Classical Heisenberg spins on the trillium lattice, with J₁, J₂, J₃ and J₅

The infinite trillium lattice has sites (2,1,−1), (0,0,0), (−1,2,1), (1,−1,2), repeated with periods (4,0,0), (0,4,0) and (0,0,4), with metric R² = x² + y² + z². Each site has a classical unit vector S in three dimensions, and H = Σ J Sᵢ·Sⱼ, counting each pair once, with couplings labelled by symmetry class.

class | R² | example | pairs per site
1 | 6 | (2,1,−1) to (0,0,0) | 3
2 | 14 | (0,0,0) to (3,2,1) | 6
3 | 16 | (0,0,0) to (4,0,0) | 3
5 | 30 | (0,0,0) to (−5,2,1) | 6

Bound the ground-state energy per site, E₀, for (J₁, J₂, J₃, J₅) = (−10, −5, 3, 3), (−10, 5, −3, 1), (3, 2, 2, 1) and (8, −6, 4, −1).

Decimal bounds are rounded outwards (lower ones down, upper ones up). The field that saturates the spins is rounded up, and gaps come from the printed bounds.

The Luttinger–Tisza method relaxes |S| = 1 on every site to ⟨|S|²⟩ = 1 on average. The energy is then a quadratic form in Fourier modes, so E₀ ≥ min λ(k), where λ is the lowest eigenvalue of Λ = ½ Σ J e^(ik·r), summed over the separations r from one sublattice to another. Here k·r = ux + vy + wz, and the sublattices are those of (0,0,0), (1,−1,2), (2,1,−1) and (−1,2,1). The nonzero upper entries are
Λ₁₁ = Λ₂₂ = Λ₃₃ = Λ₄₄ = J₃(cos 4u + cos 4v + cos 4w)
Λ₁₂ = (1/2)J₁(e^(i(u−v+2w)) + e^(i(u−v−2w))) + (1/2)J₂(e^(i(u+3v+2w)) + e^(i(u+3v−2w)) + e^(i(−3u−v+2w)) + e^(i(−3u−v−2w))) + (1/2)J₅(e^(i(5u−v+2w)) + e^(i(5u−v−2w)) + e^(i(u−5v+2w)) + e^(i(u−5v−2w)))
Λ₁₃ = (1/2)J₁(e^(i(2u+v−w)) + e^(i(−2u+v−w))) + (1/2)J₂(e^(i(2u+v+3w)) + e^(i(2u−3v−w)) + e^(i(−2u+v+3w)) + e^(i(−2u−3v−w))) + (1/2)J₅(e^(i(2u+5v−w)) + e^(i(2u+v−5w)) + e^(i(−2u+5v−w)) + e^(i(−2u+v−5w)))
Λ₁₄ = (1/2)J₁(e^(i(−u+2v+w)) + e^(i(−u−2v+w))) + (1/2)J₂(e^(i(3u+2v+w)) + e^(i(3u−2v+w)) + e^(i(−u+2v−3w)) + e^(i(−u−2v−3w))) + (1/2)J₅(e^(i(−u+2v+5w)) + e^(i(−u−2v+5w)) + e^(i(−5u+2v+w)) + e^(i(−5u−2v+w)))
Λ₂₃ = (1/2)J₁(e^(i(u+2v+w)) + e^(i(u−2v+w))) + (1/2)J₂(e^(i(u+2v−3w)) + e^(i(u−2v−3w)) + e^(i(−3u+2v+w)) + e^(i(−3u−2v+w))) + (1/2)J₅(e^(i(5u+2v+w)) + e^(i(5u−2v+w)) + e^(i(u+2v+5w)) + e^(i(u−2v+5w)))
Λ₂₄ = (1/2)J₁(e^(i(2u−v−w)) + e^(i(−2u−v−w))) + (1/2)J₂(e^(i(2u+3v−w)) + e^(i(2u−v+3w)) + e^(i(−2u+3v−w)) + e^(i(−2u−v+3w))) + (1/2)J₅(e^(i(2u−v−5w)) + e^(i(2u−5v−w)) + e^(i(−2u−v−5w)) + e^(i(−2u−5v−w)))
Λ₃₄ = (1/2)J₁(e^(i(u+v+2w)) + e^(i(u+v−2w))) + (1/2)J₂(e^(i(u−3v+2w)) + e^(i(u−3v−2w)) + e^(i(−3u+v+2w)) + e^(i(−3u+v−2w))) + (1/2)J₅(e^(i(5u+v+2w)) + e^(i(5u+v−2w)) + e^(i(u+5v+2w)) + e^(i(u+5v−2w)))

Symmetric points of the zone, with some exact eigenvalues, are:
k₁ = (0°, 0°, 0°): 3J₃ − J₁ − 2J₂ − 2J₅ (×3), 3J₁ + 6J₂ + 3J₃ + 6J₅
k₂ = (45°, 0°, 0°)
k₃ = (45°, 45°, 0°): J₁ − 2J₂ − J₃ − 2J₅ (×2), 2J₂ + 2J₅ − J₁ − J₃ (×2)
k₄ = (45°, 45°, 45°): −3J₃ (×4)

For (−10, −5, 3, 3), in terms of each class's mean C = ⟨Sᵢ·Sⱼ⟩, the energy per site is E = −30C₁ − 30C₂ + 9C₃ + 18C₅ ≥ −87. A squared sum of the spins a, b, c, … of a cluster is never negative, and averaging it over the cluster's symmetry images constrains these means. Brackets give the classes of its pairs. Elaborate squares can do better than simple ones, but are listed only where they match the best bound from λ.
On the parallelogram a (0,0,0), b (4,0,0), c (−1,2,1), d (3,2,1) [ac, bd in class 1; ad in 2; ab, cd in 3; bc in 5], ⟨|a − b − c + d|²⟩ = 4 − 4C₁ + 2C₂ − 4C₃ + 2C₅, so L₁ = 2 − 2C₁ + C₂ − 2C₃ + C₅ ≥ 0.
On the tetrahedron a (−2,1,−1), b (0,0,0), c (0,4,0), d (3,2,1) [ab in 1; ac, bd, cd in 2; bc in 3; ad in 5], ⟨|a − b − c + d|²⟩ = 4 − 2C₁ − 6C₂ + 2C₃ + 2C₅, so L₂ = 2 − C₁ − 3C₂ + C₃ + C₅ ≥ 0.
On a (−2,1,−1), b (0,0,0), c (0,4,0), d (−1,2,1), e (3,2,1) [ab, ad, bd, cd in 1; ac, be, ce in 2; bc, de in 3; ae in 5], ⟨|a − 2b − c + d + e|²⟩ = 8 − 8C₁ − 8C₂ + 6C₃ + 2C₅, so L₃ = 4 − 4C₁ − 4C₂ + 3C₃ + C₅ ≥ 0.
On a (0,0,0), b (4,0,0), c (−1,−2,1), d (−1,2,1), e (1,−1,2) [ac, ad, ae, ce in 1; be, de in 2; ab, cd in 3; bc, bd in 5], L₄ = ⟨|b + c + d − a − e|²⟩ = 5 − 4C₁ − 4C₂ + 4C₅ ≥ 0. So E + 425/12 = 2L₁ + 3L₂ + (10/3)L₃ + (29/12)L₄ ≥ 0.
In floating point, λ = −33, −11.1421, −9, −9 at the symmetric points. The least found is −34.0398, at k = (12.9°, 12.9°, 12.9°). A grid of N steps along each reciprocal period misses at most B(2π/N)²/8, where B sums bounds on Λ's second derivatives in those phases. With B = 321/4, the grids N = 8, 64, 8192 (refined only where needed, in interval arithmetic) have the least λ = −33.9806, −34.0379, −34.0398, and so prove E₀ ≥ −40.2, −34.135, −34.0399, in 5 s. The eigenvector there would need |S|² in about the ratio 0.72 : 1 : 1 : 1 on the sublattices.
Coplanar spins at azimuth k·r + φ on the site at r (one φ for each sublattice), with k = (11.8°, 11.8°, 11.8°), φ = (0°, 0°, 0°, 0°), all at polar angle 90° (as whenever none is given), have C = (0.87804, 0.73117, 0.67944, 0.46199) and E ≤ −33.8455. So −34.0399 ≤ E₀ ≤ −33.8455. Relative to the size of the upper bound, the gaps were 157% (bonds), 4.6% (squares) and 0.57% (Luttinger–Tisza). The lower bound used only ⟨|S|²⟩ = 1, so it holds for every mode. The uniform mode has eigenvalue −33, so at magnetization M, E ≥ −34.0399 + 1.0399M², and a field h ≥ 2.08, which adds −hM, saturates the spins.

For (−10, 5, −3, 1), E = −30C₁ + 30C₂ − 9C₃ + 6C₅ ≥ −75.
On a (1,−1,−2), b (0,0,0), c (4,0,0), d (−1,2,1), e (3,2,1), f (2,1,3) [ab, bd, ce, ef in 1; ac, be, bf, cf, df in 2; bc, de in 3; ad, ae in a further class 4, with R² = 22; af, cd in 5], ⟨|a − b + c + d − e + f|²⟩ = 6 − 8C₁ + 6C₂ − 4C₃ + 4C₅, so L₅ = 3 − 4C₁ + 3C₂ − 2C₃ + 2C₅ ≥ 0.
On the tetrahedron a (2,1,−1), b (0,0,0), c (−1,2,1), d (1,−1,2) [ab, bc, bd in 1; ac, ad, cd in 2], ⟨|a − b + c + d|²⟩ = 4 − 6C₁ + 6C₂, so L₆ = 2 − 3C₁ + 3C₂ ≥ 0.
On a (2,1,−1), b (0,0,0), c (4,0,0), d (−1,2,1), e (3,2,1), f (1,−1,2) [ab, ac, ae, bd, bf, ce in 1; ad, af, be, cf, df, ef in 2; bc, de in 3; cd in 5], ⟨|a − b + c + d − e + f|²⟩ = 6 − 8C₁ + 8C₂ − 4C₃ + 2C₅, so L₇ = 3 − 4C₁ + 4C₂ − 2C₃ + C₅ ≥ 0.
On a (−4,0,0), b (0,0,0), c (−1,2,1), d (1,−1,2), e (−2,−3,3) [bc, bd in 1; ac, cd, de in 2; ab in 3; ae, be in 4; ad, ce in 5], L₈ = ⟨|a − b + c + d + e|²⟩ = 5 − 4C₁ + 6C₂ − 2C₃ + 4C₅ ≥ 0. So E + 221/10 = (3/5)L₅ + 4L₆ + (18/5)L₇ + (3/10)L₈ ≥ 0.
Here λ = −11, −17.1421, −19, 9 at the symmetric points. The least found is −19, at k₃. With B = 231/4, the grids N = 8, 64, 8192 each have the least λ = −19, and so prove E₀ ≥ −23.5, −19.070, −19.0001, in 4 s.
Coplanar spins with k = (0°, 45°, −45°), φ = (0°, 0°, −90°, 0°) have C = (1/3, −1/3, −1/3, −1/3) and E = −19. So −19.0001 ≤ E₀ ≤ −19. The gaps were 295% (bonds), 16% (squares) and 0.00053% (Luttinger–Tisza, all from the grid and rounding).

For (3, 2, 2, 1), E = 9C₁ + 12C₂ + 6C₃ + 6C₅ ≥ −33.
On a (2,1,−1), b (0,0,0), c (4,0,0), d (−1,2,1), e (3,2,1), f (2,1,3) [ab, ac, ae, bd, ce, ef in 1; ad, be, bf, cf, df in 2; af, bc, de in 3; cd in 5], ⟨|a + b + c + d + e + f|²⟩ = 6 + 12C₁ + 10C₂ + 6C₃ + 2C₅, so L₉ = 3 + 6C₁ + 5C₂ + 3C₃ + C₅ ≥ 0.
On a (2,−3,−1), b (0,0,0), c (4,0,0), d (3,2,1), e (1,−1,2) [be, cd in 1; ab, ac, ae, bd, ce, de in 2; bc in 3; ad in 5], L₁₀ = ⟨|a + b + c + d + e|²⟩ = 5 + 4C₁ + 12C₂ + 2C₃ + 2C₅ ≥ 0.
On (2,5,−1), (0,0,0), (4,0,0) [bc in 3; ab, ac in 5], L₁₁ = ⟨|a + b + c|²⟩ = 3 + 2C₃ + 4C₅ ≥ 0.
On the tetrahedron a (2,5,−1), b (0,0,0), c (4,0,0), d (3,2,1) [cd in 1; ad, bd in 2; bc in 3; ab, ac in 5], ⟨|a + b + c + d|²⟩ = 4 + 2C₁ + 4C₂ + 2C₃ + 4C₅, so L₁₂ = 2 + C₁ + 2C₂ + C₃ + 2C₅ ≥ 0. So E + 297/34 = (18/17)L₉ + (6/17)L₁₀ + (15/34)L₁₁ + (21/17)L₁₂ ≥ 0.
Here λ = −3, −2.2426, −5, −6 at the symmetric points. The least found is −6.5625, at k = (45°, 45°, 34°). With B = 249/8, the grids N = 8, 64, 8192 have the least λ = −6.5623, −6.5623, −6.5625, and so prove E₀ ≥ −9.0, −6.600, −6.5626, in 3 s.
Coplanar spins with k = (45°, 45°, 34°), φ = (0°, 0°, 0°, −90°) have C = (0.1248689, −0.1248689, −0.9064466, −0.1248689) and E ≤ −6.5624. So −6.5626 ≤ E₀ ≤ −6.5624. The gaps were 403% (bonds), 33% (squares) and 0.0030% (Luttinger–Tisza, all from the grid and rounding).

For (8, −6, 4, −1), E = 24C₁ − 36C₂ + 12C₃ − 6C₅ ≥ −78.
On the tetrahedron a (0,0,0), b (3,2,1), c (1,3,2), d (2,1,3) [bc, bd, cd in 1; ab, ac, ad in 2], ⟨|b + c + d − a|²⟩ = 4 + 6C₁ − 6C₂, so L₁₃ = 2 + 3C₁ − 3C₂ ≥ 0.
On (0,0,0), (4,0,0), (2,1,3) [ac, bc in 2; ab in 3], L₁₄ = ⟨|a + b − c|²⟩ = 3 − 4C₂ + 2C₃ ≥ 0.
On (2,1,−1), (0,0,0), (4,0,0) [ab, ac in 1; bc in 3], L₁₅ = ⟨|a + b + c|²⟩ = 3 + 4C₁ + 2C₃ ≥ 0.
On the sites of L₁₁, L₁₆ = ⟨|b + c − a|²⟩ = 3 + 2C₃ − 4C₅ ≥ 0. So E + 32 = 7L₁₃ + (15/4)L₁₄ + (3/4)L₁₅ + (3/2)L₁₆ ≥ 0.
Here λ = −6, −7.3137, −26, −12 at the symmetric points. The least found is −26, at k₃. With B = 255/4, the grids N = 8, 64, 8192 each have the least λ = −26, and so prove E₀ ≥ −31.0, −26.077, −26.0001, in 1 s.
Coplanar spins with k = (0°, 45°, 45°), φ = (0°, 180°, 180°, 90°) have C = (−1/3, 1/3, −1/3, 1/3) and E = −26. So −26.0001 ≤ E₀ ≤ −26. The gaps were 200% (bonds), 23% (squares) and 0.00038% (Luttinger–Tisza, all from the grid and rounding).